3-state Potts model on the trillium lattice, with J₁, J₂ and J₃

The infinite trillium lattice has sites (2,1,−1), (0,0,0), (−1,2,1), (1,−1,2), repeated with periods (4,0,0), (0,4,0) and (0,0,4), with metric R² = x² + y² + z². Each site has one of 3 colours s, and H = Σ J δ(sᵢ, sⱼ), counting each pair once, with couplings labelled by symmetry class.

class | R² | example | pairs per site
1 | 6 | (2,1,−1) to (0,0,0) | 3
2 | 14 | (0,0,0) to (3,2,1) | 6
3 | 16 | (0,0,0) to (4,0,0) | 3

Bound the ground-state energy per site, E₀, for (J₁, J₂, J₃) = (−12, 2, 3), (2, −1, −1), (3, 1, −2) and (3, 2, 2).

With spatial averages P = ⟨δ(sᵢ, sⱼ)⟩, the energy per site is E = 3J₁P₁ + 6J₂P₂ + 3J₃P₃. An inequality that holds in every state of a small cluster can be averaged over all the cluster's symmetry images. That makes it a linear constraint on these moments in any configuration, periodic or not. Below, a, b, c, … are the values on a cluster's sites, in order, and brackets give the classes of their pairs. Each step adds a constraint that the last optimum violates, and minimizes E again. The steps were picked from a wider search, with the final certificate known.

For (−12, 2, 3), E = −36P₁ + 12P₂ + 9P₃. Term by term, E ≥ −36 at the moments (P₁, P₂, P₃) = (1, 0, 0).
On the triangle a (2,1,−1), b (0,0,0), c (−1,2,1) [ab, bc in class 1; ac in 2], weights 1, −1, 1 give ⟨Σ N²⟩ = 3 − 4P₁ + 2P₂ ≥ 1, or L₁ = 1 − 2P₁ + P₂ ≥ 0. Here N is the total weight of the sites of one colour, and 3 integers with a given sum have the least Σ N² when as equal as possible. It was −1 at the last optimum; now linear programming gives E ≥ −24 at (1, 1, 0).
On the triangle a (2,1,−1), b (0,0,0), c (4,0,0) [ab, ac in 1; bc in 3], weights −1, 1, 1 give ⟨Σ N²⟩ = 3 − 4P₁ + 2P₃ ≥ 1, or L₂ = 1 − 2P₁ + P₃ ≥ 0. It was −1; now E ≥ −18 at (1/2, 0, 0).
On the tetrahedron a (2,1,−1), b (0,0,0), c (−1,2,1), d (1,−1,2) [ab, bc, bd in 1; ac, ad, cd in 2], weights 1, −1, 1, 1 give ⟨Σ N²⟩ = 4 − 6P₁ + 6P₂ ≥ 1+1, or L₃ = 1 − 3P₁ + 3P₂ ≥ 0. It was −1/2; now E ≥ −17 at (2/3, 1/3, 1/3).
The certificate is E + 17 = 6L₁ + 9L₂ + 2L₃, in which no term is negative. From above, a search of periodic cells suggests colour 1 where y + z ≡ 0, 1, 7 mod 8; otherwise colour 2 (8-site cell). Per cell 16 of 24, 16 of 48 and 8 of 24 pairs are alike, which matches the optimum, so E₀ = −17.
Relative to the ordering energy (a uniformly random configuration’s energy minus this one’s), −5 + 17 = 12, the gap went 158%, 58%, 8.3%, 0, and dropping one constraint reopens it to 17% (L₁), 58% (L₂) or 8.3% (L₃). For general couplings the multipliers are −3J₁ − 6J₂ − 6J₃ on L₁, 3J₃ on L₂ and J₁ + 4J₂ + 2J₃ on L₃. Varying J₃ alone, the proof holds for 2 ≤ J₃ ≤ 4. Below 2 the structure is beaten by colour 1 everywhere, with moments (1, 1, 1).

For (2, −1, −1), E = 6P₁ − 6P₂ − 3P₃. With L₁ to L₃, E ≥ −9 at (0, 1, 1).
On (0,0,0), (4,0,0), (3,2,1) [bc in 1; ac in 2; ab in 3], weights −1, 1, 1 give ⟨Σ N²⟩ = 3 + 2P₁ − 2P₂ − 2P₃ ≥ 1, or L₄ = 1 + P₁ − P₂ − P₃ ≥ 0. It was −1; now E ≥ −6 at (0, 1, 0).
On (0,0,0), (3,2,1), (1,3,2) [bc in 1; ab, ac in 2], weights −1, 1, 1 give ⟨Σ N²⟩ = 3 + 2P₁ − 4P₂ ≥ 1, or L₅ = 1 + P₁ − 2P₂ ≥ 0. It was −1; now E ≥ −9/2 at (0, 1/2, 1/2).
On the tetrahedron a (0,0,0), b (3,2,1), c (1,3,2), d (2,1,3) [bc, bd, cd in 1; ab, ac, ad in 2], weights −1, 1, 1, 1 give ⟨Σ N²⟩ = 4 + 6P₁ − 6P₂ ≥ 1+1, or L₆ = 1 + 3P₁ − 3P₂ ≥ 0. It was −1/2; now E ≥ −4 at (0, 1/3, 2/3).
The certificate is E + 4 = 3L₄ + L₆. Take colour 1 where z ≡ 0 mod 3; colour 2 for 2; otherwise colour 3 (12-site cell). Per cell 0 of 36, 24 of 72 and 24 of 36 pairs are alike, which matches the optimum, so E₀ = −4.
Relative to the ordering energy, −1 + 4 = 3, the gap went 167%, 67%, 17%, 0, and dropping one constraint reopens it to 33% (L₄) or 17% (L₆). The simpler choice of colour 1 where x ≡ 3 mod 4; colour 2 for 1; otherwise colour 3 (4-site cell) has moments (1/6, 1/6, 1), so the certificate's nonzero term is L₆ = 1, and it lies 1 above the lower bound.

For (3, 1, −2), E = 9P₁ + 6P₂ − 6P₃. With L₁ to L₆, E ≥ −6 at (0, 0, 1).
On the sites of L₆, unit weights give ⟨Σ N²⟩ = 4 + 6P₁ + 6P₂ ≥ 4+1+1, or L₇ = −1 + 3P₁ + 3P₂ ≥ 0. It was −1; now E ≥ −7/2 at (1/6, 1/6, 1).
The certificate is E + 7/2 = (3/2)L₄ + (5/2)L₇ + (9/2)(1 − P₃). Take colour 1 where x ≡ 3 mod 4; colour 2 for 1; otherwise colour 3 (4-site cell). Per cell 2 of 12, 4 of 24 and 12 of 12 pairs are alike, which matches the optimum, so E₀ = −7/2.
Relative to the ordering energy, 3 + 7/2 = 13/2, the gap went 38%, 0, and dropping one constraint reopens it to 7.7% (L₄) or 38% (L₇). As P₁ = 1/6 + (1/2)L₄ + (1/6)L₇ − (1/2)(1 − P₃), any configuration within ε of E₀ has 1/6 − (1/9)ε ≤ P₁ ≤ 1/6 + (1/3)ε.

For (3, 2, 2), E = 9P₁ + 12P₂ + 6P₃. With L₁ to L₇, E ≥ 3 at (1/3, 0, 0).
On the tetrahedron a (0,0,0), b (4,0,0), c (3,−2,1), d (2,1,3) [bc in 1; ac, ad, bd, cd in 2; ab in 3], unit weights give ⟨Σ N²⟩ = 4 + 2P₁ + 8P₂ + 2P₃ ≥ 4+1+1, or L₈ = −1 + P₁ + 4P₂ + P₃ ≥ 0. It was −2/3; now E ≥ 11/3 at (1/9, 2/9, 0).
On the tetrahedron a (2,1,−1), b (0,0,0), c (4,0,0), d (3,2,1) [ab, ac, ad, cd in 1; bd in 2; bc in 3], unit weights give ⟨Σ N²⟩ = 4 + 8P₁ + 2P₂ + 2P₃ ≥ 4+1+1, or L₉ = −1 + 4P₁ + P₂ + P₃ ≥ 0. It was −1/3; now E ≥ 21/5 at (1/5, 1/5, 0).
On the tetrahedron a (2,1,−1), b (0,0,0), c (4,0,0), d (2,1,3) [ab, ac in 1; bd, cd in 2; ad, bc in 3], unit weights give ⟨Σ N²⟩ = 4 + 4P₁ + 4P₂ + 4P₃ ≥ 4+1+1, or L₁₀ = −1 + 2P₁ + 2P₂ + 2P₃ ≥ 0. It was −1/5; now E ≥ 9/2 at (1/6, 1/6, 1/6).
On a (2,1,−1), b (0,0,0), c (4,0,0), d (3,−2,1), e (−1,2,1), f (3,2,1), g (1,−1,2), k (1,3,2), l (2,1,3), with [ab] for δ(a, b), add these lines, whose means follow the arrows:
  5([ab] + [gl]) + 4([af] + [bg] + [fl]) + 2([ac] + [cd] + [cf] + [ek] + [fk] + [kl]) + [be] + [dg] → 36P₁
  5([ag] + [bl]) + 4([bd] + [bf] + [eg] + [fg]) + 3([ad] + [ae] + [dl] + [el]) + 2([ak] + [bk] + [cg] + [cl]) → 46P₂
  6[al] + 4([bc] + [df] + [ef] + [gk]) → 22P₃
Over 3⁹ states the least sum is 22, so L₁₁ = −11 + 18P₁ + 23P₂ + 11P₃ ≥ 0. It was −7/3; now E ≥ 39/7 at (3/7, 1/7, 0).
On a cluster of 9 sites, optimized weights (not listed), checked on all 3⁹ states, give L₁₂ = −20 + 29P₁ + 50P₂ + 21P₃ ≥ 0. It was −3/7; now E ≥ 1302/233 at (90/233, 41/233, 0).
The certificate is E − 1302/233 = (102/233)L₁₁ + (9/233)L₁₂ + (87/233)P₃. Take colour 1 where x + y + 2z ≡ 0, 1, 11 mod 12; colour 2 for 7, 8, 9; otherwise colour 3 (12-site cell). Per cell 15 of 36, 12 of 72 and 0 of 36 pairs are alike, and the moments are (5/12, 1/6, 0), so 1302/233 ≤ E₀ ≤ 23/4. The gap, (102/233)·(1/3) + (9/233)·(5/12) = 151/932, comes from L₁₁ = 1/3 and L₁₂ = 5/12. The search did not close it.
Relative to the ordering energy, 9 − 23/4 = 13/4, the gap went 85%, 64%, 48%, 38%, 5.5%, 5.0%, and dropping one constraint widens it to 17% (L₁₁) or 5.5% (L₁₂). The simpler choice of colour 1 where x ≡ 3 mod 4; colour 2 for 1; otherwise colour 3 (4-site cell) has moments (1/6, 1/6, 1), so the certificate's nonzero terms are L₁₁ = 41/6, L₁₂ = 85/6 and P₃ = 1, and it lies (102/233)·(41/6) + (9/233)·(85/6) + (87/233)·1 = 1823/466 above the lower bound.

The searches whose results were kept took 0.7 s.